Three quarks of masses 1, 3 and 3 with a Coulomb strength of 0.4

In the 3D continuum (ħ = 1), with no exchange symmetry imposed, H = p₁²/2 + p₂²/6 + p₃²/6 + Σ (rᵢⱼ − 0.4/rᵢⱼ). Bound the lowest energy E at zero total momentum.

Final and intermediate bounds are rounded outwards (lower ones down, upper ones up), with their coefficients rounded in the safe direction. Gaps come from the printed numbers.

1. Sharing the kinetic energy. Each of these momenta is conjugate to its pair's separation, and is squared using p₁ + p₂ + p₃ = 0:
k₁₂ = 2p₁/3 − p₂/3, k₁₂² = 2p₁²/3 + p₂²/3 − 2p₃²/9
k₁₃ = 2p₁/3 − p₃/3, k₁₃² = 2p₁²/3 − 2p₂²/9 + p₃²/3
k₂₃ = p₂/2 − p₃/2, k₂₃² = −p₁²/4 + p₂²/2 + p₃²/2
The kinetic energy is at least 0.42k₁₂² + 0.42k₁₃² + 0.24k₂₃², term by term:
p₁²: (2/3)·0.42 + (2/3)·0.42 − (1/4)·0.24 = 1/2
p₂²: (1/3)·0.42 − (2/9)·0.42 + (1/2)·0.24 = 1/6
p₃²: −(2/9)·0.42 + (1/3)·0.42 + (1/2)·0.24 = 1/6

2. The pairs. H is at least the sum of three pair Hamiltonians, each its ak² plus its potential. If φu > 0 and Q = r(h − ε)(φu)/φ ≥ 0, then h ≥ ε, by Barta's inequality. The polynomial u is the series solution of Q = 0, cut off and rounded down.
As 0.42 ≥ 1/2.39, pairs 12 and 13 are each at least h/2.39, with h = −∇² − 0.956/r + 2.39r.
ε = 2.93, φ = exp(−2.8r): Q = −ru″ − (2 − 5.6r)u′ + (4.644 − 10.77r + 2.39r²)u.
Then u = 1 + 2.32r + 2.16r² + 0.968r³ gives Q ≥ 0.004 + 0.03608r + 0.01064r² + 3.039r³ − 5.263r⁴ + 2.313r⁵ ≥ 0, as 5.263² ≤ 4·3.039·2.313.
As 0.24 ≥ 1/4.17, pair 23 is at least h/4.17, with h = −∇² − 1.668/r + 4.17r.
ε = 3.42, φ = exp(−3.5r): Q = −ru″ − (2 − 7r)u′ + (5.332 − 15.67r + 4.17r²)u.
Then u = 1 + 2.666r + 2.867r² + 1.484r³ gives Q ≥ 0.005112r + 0.010624r² + 5.2680r³ − 11.299r⁴ + 6.1882r⁵ ≥ 0, as 11.299² ≤ 4·5.2680·6.1882.
So E ≥ 2.93/2.39 + 2.93/2.39 + 3.42/4.17 ≥ 3.272.

3. A Gaussian. Take ψ = exp(−(r₁₂² + r₁₃² + 2r₂₃²)/2), and read its coefficients as conductances, with Laplacian
L = [2, −1, −1; −1, 3, −2; −1, −2, 3].
With node 3 grounded, its inverse is [3, 1; 1, 2]/5.
The resistances Rᵢⱼ are 3 (12), 3 (13) and 2 (23), over 5. Each component of rᵢⱼ has the variance Rᵢⱼ/2, so ⟨r⟩ = 2√(R/π) and ⟨1/r⟩ = 2/√(πR), while ⟨pᵢ²⟩ = 3Lᵢᵢ/2. The kinetic energy is (3/4)(2 + 3/3 + 3/3) = 3, Σ⟨1/r⟩ = 2√(5/π)·(1/√3 + 1/√3 + 1/√2) ≥ 4.6975, and Σ⟨r⟩ = 2(√3 + √3 + √2)/√(5π) ≤ 2.4618.

4. The upper bound. Stretching that state by t gives ⟨H⟩ ≤ 3/t² + 2.4618t − 1.879/t. At t = 1.16, E ≤ 3.466.

Result: 3.272 ≤ E ≤ 3.466. The gap is 8.7% of the trial state's kinetic energy, 3/1.16² ≈ 2.23. Exact pair levels, which guided each ε, would give 3.371, and a basis of Gaussians gives 3.403 (both uncertified).

Second case. With no exchange symmetry imposed, H = p₁²/2 + p₂²/6 + p₃²/6 + Σ (rᵢⱼ − 0.6/rᵢⱼ).

1. Sharing the kinetic energy.
k₁₂ = 0.7p₁ − 0.3p₂, k₁₂² = 0.7p₁² + 0.3p₂² − 0.21p₃²
k₁₃ = 0.7p₁ − 0.3p₃, k₁₃² = 0.7p₁² − 0.21p₂² + 0.3p₃²
k₂₃ = p₂/2 − p₃/2, k₂₃² = −p₁²/4 + p₂²/2 + p₃²/2
The kinetic energy is at least 0.403k₁₂² + 0.403k₁₃² + 0.26k₂₃², term by term:
p₁²: 0.7·0.403 + 0.7·0.403 − (1/4)·0.26 ≤ 1/2
p₂²: 0.3·0.403 − 0.21·0.403 + (1/2)·0.26 ≤ 1/6
p₃²: −0.21·0.403 + 0.3·0.403 + (1/2)·0.26 ≤ 1/6

2. The pairs.
As 0.403 ≥ 1/2.49, pairs 12 and 13 are each at least h/2.49, with h = −∇² − 1.494/r + 2.49r.
ε = 2.30, φ = exp(−3r): Q = −ru″ − (2 − 6r)u′ + (4.506 − 11.3r + 2.49r²)u.
Then u = 1 + 2.253r + 2.061r² + 0.9208r³ gives Q ≥ 0.004018r + 0.000366r² + 3.0441r³ − 5.2732r⁴ + 2.2927r⁵ ≥ 0, as 5.2732² ≤ 4·3.0441·2.2927.
As 0.26 ≥ 1/3.85, pair 23 is at least h/3.85, with h = −∇² − 2.31/r + 3.85r.
ε = 1.97, φ = exp(−3.1r): Q = −ru″ − (2 − 6.2r)u′ + (3.89 − 11.58r + 3.85r²)u.
Then u = 1 + 1.945r + 1.340r² gives Q ≥ 0.00505r + 3.1555r² − 8.0290r³ + 5.159r⁴ ≥ 0, as 8.0290² ≤ 4·3.1555·5.159.
So E ≥ 2.30/2.49 + 2.30/2.49 + 1.97/3.85 ≥ 2.359.

3. A Gaussian. Take ψ = exp(−(3r₁₂² + 3r₁₃² + 7r₂₃²)/2), and read its coefficients as conductances, with Laplacian
L = [6, −3, −3; −3, 10, −7; −3, −7, 10].
With node 3 grounded, its inverse is [10, 3; 3, 6]/51.
The resistances Rᵢⱼ are 10 (12), 10 (13) and 6 (23), over 51. The kinetic energy is (3/4)(6 + 10/3 + 10/3) = 19/2, Σ⟨1/r⟩ = 2√(51/π)·(1/√10 + 1/√10 + 1/√6) ≥ 8.3862, and Σ⟨r⟩ = 2(√10 + √10 + √6)/√(51π) ≤ 1.3864.

4. The upper bound. Stretching that state by t gives ⟨H⟩ ≤ 19/(2t²) + 1.3864t − 5.0317/t. At t = 1.9, E ≤ 2.618.

Result: 2.359 ≤ E ≤ 2.618. The gap is 9.8% of the trial state's kinetic energy, (19/2)/1.9² ≈ 2.63. Exact pair levels would give 2.453, and a basis of Gaussians gives 2.508 (both uncertified).